Handy–Bessis bounds for a symmetric top in the potential −3 cos³θ, with M = 2 and K = 1

A symmetric top, whose axis is at an angle θ to a field, has H = J² + V with V = −3 cos³θ. Energies are in units of the rotational constant B, and leave out the constant (A − B)K². The angular momentum is M = 2 about the field and K = 1 about the axis, and J is not truncated. Bound the lowest level of this sector, E₀.

Bounds, including derived ones, are rounded outwards (lower ones down, upper ones up). Widths and widening factors come from the printed numbers, and keep two significant digits.

Let z = cos θ, with a prime for d/dz. The lowest state has no node, so μₜ = ∫zᵗ Gψ dz, with G = (1 − z)^(1/2) (1 + z)^(3/2), are the moments of a positive measure. For a test function Gh, (H − E)Gh = GR with
  R = (z² − 1)h″ + (6z − 2)h′ + (−3z³ + 6 − E)h.
At E = E₀, ∫GRψ dz = 0. Taking h = zᵗ gives
  −3μₜ₊₃ + [(t + 2)(t + 3) − E]μₜ − 2tμₜ₋₁ − t(t − 1)μₜ₋₂ = 0
With μ₀ = 1, in terms of E, μ₁ and μ₂,
  μ₃ = (6 − E)/3
  μ₄ = (−2 + 12μ₁ − Eμ₁)/3
  μ₅ = (−2 − 4μ₁ + 20μ₂ − Eμ₂)/3
  μ₆ = (180 − 36E + E² − 18μ₁ − 18μ₂)/9

Their Hankel matrix must be positive, also when weighted by 1 − z². For instance,
  μ₂μ₄ − μ₃² = (−36 + 12E − E² − 6μ₂ + 36μ₁μ₂ − 3Eμ₁μ₂)/9 ≥ 0
  μ₄μ₆ − μ₅² = (−372 + 72E − 2E² + 2148μ₁ − 612Eμ₁ + 48E²μ₁ − E³μ₁ + 276μ₂ − 12Eμ₂ − 264μ₁² + 18Eμ₁² + 264μ₁μ₂ − 6Eμ₁μ₂ − 1200μ₂² + 120Eμ₂² − 3E²μ₂²)/27 ≥ 0
Where that fails, some h has R > 0, which the integral above forbids at E₀. At E = 5.4,
  h = z³ + 0.8z² + 0.8z + 6.3
  h′ = 3z² + 1.6z + 0.8
  h″ = 6z + 1.6
  R = −3z⁶ − 2.4z⁵ − 2.4z⁴ + 5.7z³ + 5.68z² − 3.92z + 0.58
R is positive for −1 < z < 1, with minimum 0.030 at z ≈ 0.263. As h > 0 too, the local energy E + R/h exceeds E, and E₀ > 5.4 (Barta).
At E = 6,
  h = −z − 3
  h′ = −1
  h″ = 0
  R = 3z⁴ + 9z³ − 6z + 2
R is positive for −1 < z < 1, with minimum 0.24 at z ≈ 0.432. Here h < 0, so the local energy E + R/h is below E, and E₀ < 6.
At E = 5.56,
  h = −z³ − 0.3z² − z − 5.6
  h′ = −3z² − 0.6z − 1
  h″ = −6z − 0.6
  R = 3z⁶ + 0.9z⁵ + 3z⁴ − 7.64z³ + 1.668z² + 0.76z + 0.136
R is positive for −1 < z < 1, with minimum 0.083 at z ≈ −0.121. Here h < 0, so the local energy E + R/h is below E, and E₀ < 5.56.
The table has the best bounds found as more moments are used, each with an exactly checked h. Diagonalization guides the search for E. The interval's width is relative to the first excitation energy in this sector, E₁ − E₀ ≈ 5.97.

moments up to | matrix size | E₀ | width | seconds
z⁴ | 3 | [4.0, 5.92] | 0.32 | 0.03
z⁶ | 4 | [5.41, 5.543] | 0.022 | 0.02
z⁸ | 5 | [5.507, 5.5157] | 0.0015 | 0.03
z¹⁰ | 6 | [5.51315, 5.51332] | 2.8×10⁻⁵ | 0.04
z¹² | 7 | [5.5132622, 5.5132657] | 5.9×10⁻⁷ | 0.05
z¹⁴ | 8 | [5.51326441, 5.51326451] | 1.7×10⁻⁸ | 0.06

With moments up to z⁶: leaving out the matrix weighted by 1 − z² widens the interval to [−46.1, 5.543], by a factor of 390.

E₀ is concave in the coefficient of z³ in V, with slope ⟨z³⟩. The same method gives E₀ ≥ 5.3230941 at −4 and E₀ ≥ 5.6889612 at −2. The chords to E₀ ≤ 5.51326451 at −3 put ⟨z³⟩ in [0.175, 0.191], and diagonalization gives 0.183.

Perturbation theory about the free top multiplies its lowest state by 1 + h₁ + h₂ + …, with
  h₁ = (9z + 3z² + 7z³)/56
  h₂ = (160485z + 333915z² + 145775z³ + 351330z⁴ + 82908z⁵ + 102900z⁶)/18110400
Its partial sums, of the terms as rounded, compare with the best bounds on E₀ as follows.

order | energy term | sum | (sum − nearer bound)/(E₁ − E₀)
0 and 1 | 39/7 ≈ 5.571428571 | 5.571428571 | 0.0097
2 | −206/3773 ≈ −0.054598463 | 5.516830108 | 6.0×10⁻⁴
3 | ≈ −0.003559955 | 5.513270153 | 9.5×10⁻⁷
4 | ≈ −0.000042500 | 5.513227653 | −6.2×10⁻⁶
5 | ≈ 0.000033260 | 5.513260913 | −5.9×10⁻⁷
6 | ≈ 0.000003720 | 5.513264633 | 2.1×10⁻⁸

Let E* be the lowest level for M = 3. With test functions (1 − z) (1 + z)² h,
  R = (z² − 1)h″ + (8z − 2)h′ + (−3z³ + 12 − E)h
  −3μₜ₊₃ + [(t + 3)(t + 4) − E]μₜ − 2tμₜ₋₁ − t(t − 1)μₜ₋₂ = 0
  μ₃ = (12 − E)/3
  μ₄ = (−2 + 20μ₁ − Eμ₁)/3
  μ₅ = (−2 − 4μ₁ + 30μ₂ − Eμ₂)/3
At E = 11.64,
  h = z³ + 0.7z² + 0.7z + 9
  h′ = 3z² + 1.4z + 0.7
  h″ = 6z + 1.4
  R = −3z⁶ − 2.1z⁵ − 2.1z⁴ + 3.36z³ + 6.852z² − 2.948z + 0.44
R is positive for −1 < z < 1, with minimum 0.15 at z ≈ 0.193. Also h > 0, so E* > 11.64.
At E = 12.2,
  h = −z − 4
  h′ = −1
  h″ = 0
  R = 3z⁴ + 12z³ − 7.8z + 2.8
R is positive for −1 < z < 1, with minimum 0.50 at z ≈ 0.435. Here h < 0, so the local energy E + R/h is below E, and E* < 12.2.
Moments up to z¹⁴ put E* in [11.72897052, 11.72897056], and E* − E₀ in [6.21570601, 6.21570615].